Temple's bound by hand for the lowest S level of charges −2, −1, +4 with masses 2, 3, 27

Particles 1, 2 and 3 have charges −2, −1, +4 and masses 2, 3, 27, and move in continuous space. With ħ = 1,
H = p₁²/4 + p₂²/6 + p₃²/54 − 8/r₁ − 4/r₂ + 2/r₁₂,
where r₁ and r₂ are measured from particle 3 and p₃ = −p₁ − p₂.
The S sector has L = 0 and even parity. Its continuum starts at E∞ = −59.58620689…, the 1s energy of the pair (1, 3), whose reduced mass is about 1.862. Enclose its lowest level E₁ with a single exponential, relative to the binding energy B = E∞ − E₁.

Bounds are rounded outwards (lower ones down, upper ones up). Gaps and the final percentages come from the printed numbers.

Removing the recoil. Particle 3's kinetic energy and a share of particle 1's attraction form a hydrogenic problem, so p₃²/54 − 0.552/r₁ ≥ −27 × 0.552²/2. That leaves an atom with a fixed centre:
H ≥ H′ = p₁²/4 + p₂²/6 − 7.448/r₁ − 4/r₂ + 2/r₁₂ − 4.11350…

The next level. Removing the positive term 2/r₁₂ lowers the first levels to −83.586… (1s1s), −65.586… (1s2s) and −62.252… (1s3s). On 1s1s and 1s2s, r₁₂ has the matrix D ≈ [0.16533, −0.039776; −0.039776, 0.51199], and by Cauchy–Schwarz 1/r₁₂ is at least the operator that is D⁻¹ on them and 0 elsewhere (Bazley's projection). Adding 2D⁻¹ to their energies gives [−71.259, 0.958; 0.958, −61.605], with eigenvalues −71.353 and −61.511. 1s3s and the higher states stay put, so, rounding down, E₂ ≥ −62.26. With no level in between, (H − E₁)(H + 62.26) ≥ 0, which is Temple's E₁ ≥ ⟨H⟩ − σ²/(−62.26 − ⟨H⟩) for a state with ⟨H⟩ < −62.26 and variance σ².

An uncorrelated function. Take φ = exp(−14.5r₁ − 8r₂), with θᵢ the angle at particle i:
Hφ/φ ≈ −68.3079 − 23/(108r₁) − 28/(27r₂) + 2/r₁₂ − (116/27) cos θ₃.
Here ⟨1/r₁⟩ = 14.5, ⟨1/r₂⟩ = 8, ⟨1/r₁₂⟩ ≈ 6.337 and ⟨cos θ₃⟩ = 0, so ⟨H⟩ ≈ −68.3079 − 3.0880 − 8.2963 + 12.6740 = −67.0182, which rounds up to −67.018. Also ⟨1/r₁₂²⟩ ≈ 69.68, ⟨1/r₁²⟩ = 420.5, ⟨1/(r₁r₁₂)⟩ = 205204/2025, ⟨1/r₂²⟩ = 128, ⟨1/(r₂r₁₂)⟩ = 137344/2025, ⟨cos² θ₃⟩ = 1/3 and ⟨cos θ₃/r₁₂⟩ ≈ 1.181. The covariances of 1/r₁, 1/r₂, 1/r₁₂ and cos θ₃ are
[210.3, 0, 9.449, 0; 0, 64.00, 17.13, 0; 9.449, 17.13, 29.52, 1.181; 0, 0, 1.181, 0.3333].
Weighted by the coefficients in Hφ/φ, the diagonal gives 9.5 + 68.8 + 118.1 + 6.2 and the cross terms −99.4, so σ² ≈ 103.2. Subtracting 103.2/4.758 gives −88.71 ≤ E₁ ≤ −67.018.

A correlated function. Take φ = exp(−15r₁ − 9.5r₂ + r₁₂):
Hφ/φ = −8375/108 + 1/(18r₁) − 13/(27r₂) + 7/(6r₁₂) + 7.5 cos θ₁ + (19/6) cos θ₂ − (95/18) cos θ₃.
Here ⟨1/r₁⟩ ≈ 14.50, ⟨1/r₂⟩ ≈ 8.717, ⟨1/r₁₂⟩ = 94486/14669, ⟨cos θ₁⟩ = 7277/14669, ⟨cos θ₂⟩ = 11490/14669 and ⟨cos θ₃⟩ = −766/14669, so ⟨H⟩ ≈ −77.546 + 0.806 − 4.197 + 7.515 + 3.721 + 2.480 + 0.276 = −66.945, which rounds up to −66.94. The covariances of 1/r₁, 1/r₂, 1/r₁₂, cos θ₁, cos θ₂ and cos θ₃ are
[214, −1.21, 11.5, −1.98, 1.21, 0.208; −1.21, 78.5, 18.2, 1.21, −1.27, 0.0844; 11.5, 18.2, 29.2, −0.409, −0.645, 1.21; −1.98, 1.21, −0.409, 0.249, −0.0430, −0.208; 1.21, −1.27, −0.645, −0.0430, 0.112, −0.0844; 0.208, 0.0844, 1.21, −0.208, −0.0844, 0.329].
Weighted by the coefficients in Hφ/φ, the diagonal gives 0.7 + 18.2 + 39.7 + 14.0 + 1.1 + 9.2 and the cross terms −34.3, so σ² ≈ 48.6. Subtracting 48.6/4.68 gives −77.33 ≤ E₁ ≤ −66.94.

For scale, a separate calculation with 126 Hylleraas terms gives −67.34189 ≤ E₁ ≤ −67.34153, whose upper end gives B ≈ 7.76. These are several choices of exp(−αr₁ − βr₂ + γr₁₂), some tuned on a coarse grid:
choice | α, β, γ | E₁ ≤ | σ² | E₁ ≥ | gap/B
hydrogenic | 14.8965…, 10.8, 0 | −65.61 | 149 | −110.1 | 5.7
tuned for ⟨H⟩ at γ = 0 | 14.5, 7.5, 0 | −67.019 | 103.9 | −88.86 | 2.8
tuned for Temple at γ = 0 | 14.5, 8, 0 | −67.018 | 103.2 | −88.71 | 2.8
tuned for ⟨H⟩ | 14.5, 8, 0.45 | −67.10698 | 73.688 | −82.31 | 2.0
tuned for Temple | 15, 9.5, 1 | −66.94 | 48.6 | −77.33 | 1.3
exact cusps | 14.8965…, 10.8, 2.4 | −65.98 | 127.6 | −100.3 | 4.4

One more term, ψ = (1 + t f) exp(−15r₁ − 9.5r₂ + r₁₂), with t chosen for the lower bound:
f | t | E₁ ≤ | σ² | E₁ ≥ | gap/B
r₁₂² | −0.88 | −66.88 | 42.85 | −76.16 | 1.2
r₁r₂ cos θ₃ | 3.7 | −67.09 | 32.2 | −73.76 | 0.86
r₁ | 0.16 | −66.958 | 47.1 | −76.99 | 1.3
r₂² | 5.8 | −66.997 | 40.18 | −75.48 | 1.1
The table leaves out f = r₁₂, (r₁ − r₂)², r₁r₂, r₂ and (r₁₂ − r₂), each of which removes under 3% of the lower bound's error. For f = r₁r₂ cos θ₃, in Lehmann's form, E₁ ≥ −62.26 + ‖(H + 62.26)ψ‖²/⟨ψ|H + 62.26|ψ⟩ ≈ −62.26 − (70.59 − 8.127t + 1.069t²)/(4.686 + 0.07630t − 0.01254t²), which at t = 3.7 is at least −73.76.

Measured from −67.34153, that function's upper bound is 3.2% of B higher and its lower bound 83% lower, against 210% without repulsion. Bazley's small matrix itself gives E₁ ≥ −71.36, which is 52% lower, and so beats every Temple bound from these one- and two-term functions.